18 free fermions in a floor plan of eleven rectangles

· A B · ·
C D E F G
H I J K ·

The lettered columns are 3, 1, 2, 2 and 1 wide, and the rows, from the top, 3, 2 and 3 high. Spinless fermions fill the lowest 18 levels λₙ of the continuum −∇² in their union, which has hard walls. Bound each level and the total energy. Which particle numbers close a shell?

Bounds, including those on the gaps between levels, are rounded outwards (lower ones down, upper ones up). Gaps and percentages come from the printed bounds.

With area 51, the Li–Yau bound on the sum is 2π×18²/51 ≥ 39.91. Cutting the region into rectangles, and freeing each side that isn't entirely wall, lowers every level. A rectangle's levels are π² times the sum of (half-waves/length)² along x and y:

piece | size | hard on | levels/π²
AB | 3×3 | left, right, top | (1/3)² + (1/6)² = 5/36; (1/3)² + (1/2)² = 13/36; (2/3)² + (1/6)² = 17/36; too high: (2/3)² + (1/2)² = 25/36
CDEFHIJK | 8×5 | left, bottom | (1/16)² + (1/10)² = 89/6400; (3/16)² + (1/10)² = 289/6400; (1/16)² + (3/10)² = 601/6400; (5/16)² + (1/10)² = 689/6400; (3/16)² + (3/10)² = 801/6400; (5/16)² + (3/10)² = 1201/6400; (7/16)² + (1/10)² = 1289/6400; (1/16)² + (1/2)² = 65/256; (7/16)² + (3/10)² = 1801/6400; (3/16)² + (1/2)² = 73/256; (9/16)² + (1/10)² = 2089/6400; (5/16)² + (1/2)² = 89/256; (9/16)² + (3/10)² = 2601/6400; (7/16)² + (1/2)² = 113/256; (11/16)² + (1/10)² = 3089/6400; too high: (1/16)² + (7/10)² = 3161/6400
G | 1×2 | right, bottom, top | too high: (1/2)² + (1/2)² = 1/2

Hard partitions raise every level:

piece | size | levels/π²
AB | 3×3 | (1/3)² + (1/3)² = 2/9; (1/3)² + (2/3)² = 5/9; (2/3)² + (1/3)² = 5/9; too high: (2/3)² + (2/3)² = 8/9
CDEFHIJK | 8×5 | (1/8)² + (1/5)² = 89/1600; (1/4)² + (1/5)² = 41/400; (1/8)² + (2/5)² = 281/1600; (3/8)² + (1/5)² = 289/1600; (1/4)² + (2/5)² = 89/400; (1/2)² + (1/5)² = 29/100; (3/8)² + (2/5)² = 481/1600; (1/8)² + (3/5)² = 601/1600; (1/2)² + (2/5)² = 41/100; (1/4)² + (3/5)² = 169/400; (5/8)² + (1/5)² = 689/1600; (3/8)² + (3/5)² = 801/1600; (5/8)² + (2/5)² = 881/1600; (3/4)² + (1/5)² = 241/400; (1/2)² + (3/5)² = 61/100; too high: (1/8)² + (4/5)² = 1049/1600
G | 1×2 | too high: 1 + (1/2)² = 5/4

Crouzeix–Raviart levels μₙ on triangles of diameter at most h give 1/λₙ ≤ 1/μₙ + (0.1893h)² (Liu). This proves λ₂₁ ≥ 6.44, which lets the Lehmann–Goerisch method turn 20 piecewise polynomial Ritz functions into lower bounds. Level by level, there are four lower bounds and two upper ones:

n | ≥ cut | ≥ enclosing 9×8 box | ≥ Liu | ≥ Lehmann | ≤ Ritz | ≤ partitioned
1 | 0.137 | 0.276 | 0.481 | 0.48395 | 0.48396 | 0.549
2 | 0.445 | 0.641 | 0.972 | 0.97716 | 0.97717 | 1.012
3 | 0.926 | 0.738 | 1.281 | 1.29271 | 1.29273 | 1.734
4 | 1.062 | 1.104 | 1.706 | 1.71859 | 1.71860 | 1.783
5 | 1.235 | 1.250 | 1.914 | 1.92579 | 1.92580 | 2.194
6 | 1.370 | 1.509 | 2.110 | 2.12809 | 2.12810 | 2.196
7 | 1.852 | 1.713 | 2.631 | 2.65947 | 2.65949 | 2.863
8 | 1.987 | 1.875 | 2.813 | 2.84170 | 2.84172 | 2.968
9 | 2.505 | 2.103 | 3.134 | 3.17052 | 3.17054 | 3.708
10 | 2.777 | 2.484 | 3.568 | 3.62249 | 3.62252 | 4.047
11 | 2.814 | 2.566 | 3.896 | 3.95344 | 3.95349 | 4.170
12 | 3.221 | 2.589 | 4.079 | 4.13643 | 4.13648 | 4.251
13 | 3.431 | 2.954 | 4.216 | 4.27475 | 4.27481 | 4.941
14 | 3.564 | 3.200 | 4.694 | 4.76579 | 4.76593 | 5.435
15 | 4.011 | 3.337 | 4.761 | 4.84386 | 4.84398 | 5.484
16 | 4.356 | 3.564 | 5.112 | 5.20557 | 5.20580 | 5.484
17 | 4.660 | 3.663 | 5.571 | 5.67194 | 5.67296 | 5.947
18 | 4.763 | 3.977 | 5.728 | 5.84053 | 5.84145 | 6.021

Below, bracketing sums the cut and partitioned columns, and the finer Liu row and the last row sum theirs. The other rows are separate runs. Rows with a polynomial degree use Lehmann–Goerisch and Ritz, on meshes that are plain or graded towards the re-entrant corners. Liu's totals are compared with the last upper bound.

method | size | total ≥ | total ≤ | gap/upper | time
bracketing | 3 and 3 pieces | 45.1 | 64.8 | 30% | –
Liu, h = 1.0 | 386 edges | 48.89 | – | 18% | 60 ms
Liu, h = 0.25 | 6440 edges | 58.66 | – | 1.4% | 1.0 s
degree 2 | 115 functions | no bound, as Ritz value 20 is 7.198 | 63.45 | – | 7 ms
degree 3 | 274 functions | 55.4 | 59.9 | 7.5% | 20 ms
degree 3, graded | 580 functions | 57.2 | 59.8 | 4.3% | 40 ms
degree 5, graded | 2536 functions | 59.5127 | 59.5156 | 0.0049% | 0.2 s

With λ₁₉ ≥ 6.13043, the lower bounds' mean spacing is 0.314. The widest proved gaps follow six particles (at least 0.531, or 1.7 spacings), one particle (at least 0.493, or 1.6 spacings) and 13 particles (at least 0.490, or 1.6 spacings). Even the narrowest, after 14 particles, is at least 0.077, so all 18 levels are simple.